A sum of squares for a multi-spin Ising model in a transverse field on a square pyramid

Each site has a spin ½ with Pauli matrices X, Y, Z, and a string is a product of these. Enclose the lowest eigenvalue E₀ of
  (a) H = Z₁Z₂Z₃Z₄ + Z₁Z₂Z₅ + Z₁Z₄Z₅ + Z₂Z₃Z₅ + Z₃Z₄Z₅ − X₁ − X₂ − X₃ − X₄ − X₅
  (b) H = −3Z₁Z₂Z₃Z₄ − 3Z₁Z₂Z₅ − 3Z₁Z₄Z₅ − 3Z₂Z₃Z₅ − 3Z₃Z₄Z₅ − 5X₁ − 5X₂ − 5X₃ − 5X₄ − 5X₅

Bounds are rounded outwards (lower ones down, upper ones up). Unless stated otherwise, percentages come from the rounded numbers as printed.

(a) Giving each term its own lowest eigenvalue, E₀ ≥ −10. The aim is to write the energy as a constant plus squares A†A, whose means cannot be negative. H is unchanged by the site permutations (1 2 3 4) and (1 3). Average the ground state over the group that these generate, and write ≃ between operators that then have equal means. Then H ≃ Z₁Z₂Z₃Z₄ + 4Z₁Z₂Z₅ − 4X₁ − X₅. In A†A, two strings with real coefficients leave a cross term only if they commute, and a relative factor i reverses that. Take
  A₁ = Z₁Z₂Z₃Z₄ + 3Z₃Z₄Z₅ − 3iZ₃Z₄Y₅ + Z₁Z₃
    A₁†A₁ = 20 + 6Z₁Z₂Z₅ + 2Z₂Z₄ − 18X₅ + 6Z₁Z₄Z₅ ≃ 20 + 12Z₁Z₂Z₅ + 2Z₁Z₃ − 18X₅
  A₂ = 9Z₂ − Z₄ − 8iY₂ + 3Z₁Z₅ + 3Z₃Z₅ + 2Z₁Z₃Z₄
    A₂†A₂ = 168 − 18Z₂Z₄ − 144X₂ + 54Z₁Z₂Z₅ + 54Z₂Z₃Z₅ + 36Z₁Z₂Z₃Z₄ + 6Z₁Z₄Z₅ + 6Z₃Z₄Z₅ + 14Z₁Z₃ ≃ 168 − 4Z₁Z₃ − 144X₁ + 120Z₁Z₂Z₅ + 36Z₁Z₂Z₃Z₄
Let W = 2A₁†A₁ + A₂†A₂, and compare it with the energy term by term:
operator | coefficient in W | in 36H
Z₁Z₂Z₃Z₄ | 36 | 36
Z₁Z₂Z₅ | 2·12 + 120 = 144 | 144
X₁ | −144 | −144
X₅ | 2·(−18) = −36 | −36
Z₁Z₃ | 2·2 − 4 = 0 | 0
1 | 2·20 + 168 = 208 | 0
So 36H ≃ W − 208. As ⟨W⟩ ≥ 0, E₀ ≥ −52/9 ≥ −5.7778.

For an upper bound, start from the state with X₁ = X₂ = X₃ = X₄ = X₅ = 1. With c = cos θ and s = sin θ, U = exp(iθG/2) has U†PU = cP + i·sPG if P anticommutes with G. Apply U in turn for
  G = Z₁Z₄Y₅, c₁ = 24/25, s₁ = −7/25
  G = Z₁Y₂Z₅, c₂ = 24/25, s₂ = −7/25
  G = Z₃Z₄Y₅, c₃ = 24/25, s₃ = −7/25
  G = Z₂Y₃Z₅, c₄ = 24/25, s₄ = −7/25
Only products of the fixed strings have nonzero means in the starting state, so ⟨Z₁Z₂Z₃Z₄⟩ = s₁s₄ = 49/625, ⟨Z₁Z₂Z₅⟩ = s₂c₃ = −168/625, ⟨Z₁Z₄Z₅⟩ = s₁c₃ = −168/625, ⟨Z₂Z₃Z₅⟩ = c₃s₄ = −168/625, ⟨Z₃Z₄Z₅⟩ = c₁c₂s₃c₄ + s₁s₂c₃s₄ = −168/625, ⟨X₁⟩ = c₁c₂ = 576/625, ⟨X₂⟩ = c₂c₄ = 576/625, ⟨X₃⟩ = c₃c₄ = 576/625, ⟨X₄⟩ = c₁c₃ = 576/625, ⟨X₅⟩ = c₁c₂c₃c₄ − s₁s₂s₃s₄ = 527/625. This gives ⟨H⟩ = 49/625 − 168/625 − 168/625 − 168/625 − 168/625 − 576/625 − 576/625 − 576/625 − 576/625 − 527/625 = −5.5264.

Hence −5.7778 ≤ E₀ ≤ −5.5264, a gap of 4.5% of the trial energy's depth below the spectrum's mean (at 0). Numerically (uncertified) E₀ ≈ −5.6569, so the upper bound has 52% of the slack. Of the unrounded lower bound's slack in the ground state, in shares rounded to add up, the squares in turn hold 78%, 22%.

(b) Term by term, E₀ ≥ −40. Average as before. Then H ≃ −3Z₁Z₂Z₃Z₄ − 12Z₁Z₂Z₅ − 20X₁ − 5X₅. Take
  A₁ = 5 − 2Z₂Z₃Z₅ − 2Z₃Z₄Z₅ − 5X₅
    A₁² = 58 − 20Z₂Z₃Z₅ − 20Z₃Z₄Z₅ − 50X₅ + 8Z₂Z₄ ≃ 58 − 40Z₁Z₂Z₅ − 50X₅ + 8Z₁Z₃
  A₂ = 7 − Z₁Z₂Z₃Z₄ − 2Z₁Z₂Z₅ − 2Z₂Z₃Z₅ − 7X₂ − Z₂Z₄
    A₂² = 108 − 14Z₁Z₂Z₃Z₄ − 28Z₁Z₂Z₅ − 28Z₂Z₃Z₅ − 98X₂ − 14Z₂Z₄ + 8Z₃Z₄Z₅ + 8Z₁Z₄Z₅ + 10Z₁Z₃ ≃ 108 − 14Z₁Z₂Z₃Z₄ − 40Z₁Z₂Z₅ − 98X₁ − 4Z₁Z₃
Let W = A₁² + 2A₂²:
operator | in W | in 10H
Z₁Z₂Z₃Z₄ | 2·(−14) = −28 | −30
Z₁Z₂Z₅ | −40 + 2·(−40) = −120 | −120
X₁ | 2·(−98) = −196 | −200
X₅ | −50 | −50
Z₁Z₃ | 8 + 2·(−4) = 0 | 0
1 | 58 + 2·108 = 274 | 0
So 10H ≃ W − 274 − 2Z₁Z₂Z₃Z₄ − 4X₁. As ⟨W⟩ ≥ 0 and no string's mean exceeds 1 in size, E₀ ≥ (−274 − 2 − 4)/10 = −28.

For an upper bound, start from the state with X₁ = X₂ = X₃ = X₄ = X₅ = 1. Apply U in turn for
  G = Z₁Y₂Z₅, c₁ = 40/41, s₁ = 9/41
  G = Y₃Z₄Z₅, c₂ = 40/41, s₂ = 9/41
  G = Y₂Z₃Z₅, c₃ = 40/41, s₃ = 9/41
  G = Y₁Z₄Z₅, c₄ = 40/41, s₄ = 9/41
Then ⟨Z₁Z₂Z₃Z₄⟩ = s₁s₂c₃c₄ + s₃s₄ = 265761/2825761, ⟨Z₁Z₂Z₅⟩ = s₁c₃c₄ + s₂s₃s₄ = 9/41, ⟨Z₁Z₄Z₅⟩ = c₁s₄ = 360/1681, ⟨Z₂Z₃Z₅⟩ = c₁s₃ = 360/1681, ⟨Z₃Z₄Z₅⟩ = s₂ = 9/41, ⟨X₁⟩ = c₁c₄ = 1600/1681, ⟨X₂⟩ = c₁c₃ = 1600/1681, ⟨X₃⟩ = c₂c₃ = 1600/1681, ⟨X₄⟩ = c₂c₄ = 1600/1681, ⟨X₅⟩ = c₁c₂c₃c₄ = 2560000/2825761. This gives ⟨H⟩ = −3·(265761/2825761) − 3·(9/41) − 3·(360/1681) − 3·(360/1681) − 3·(9/41) − 5·(1600/1681) − 5·(1600/1681) − 5·(1600/1681) − 5·(1600/1681) − 5·(2560000/2825761) ≤ −26.4502.

Hence −28 ≤ E₀ ≤ −26.4502, a gap of 5.9% of the trial energy's depth below the spectrum's mean (at 0). Numerically E₀ ≈ −26.9190, so the lower bound has 70% of the slack. The squares hold 36%, 47%, and the leftover terms 17%.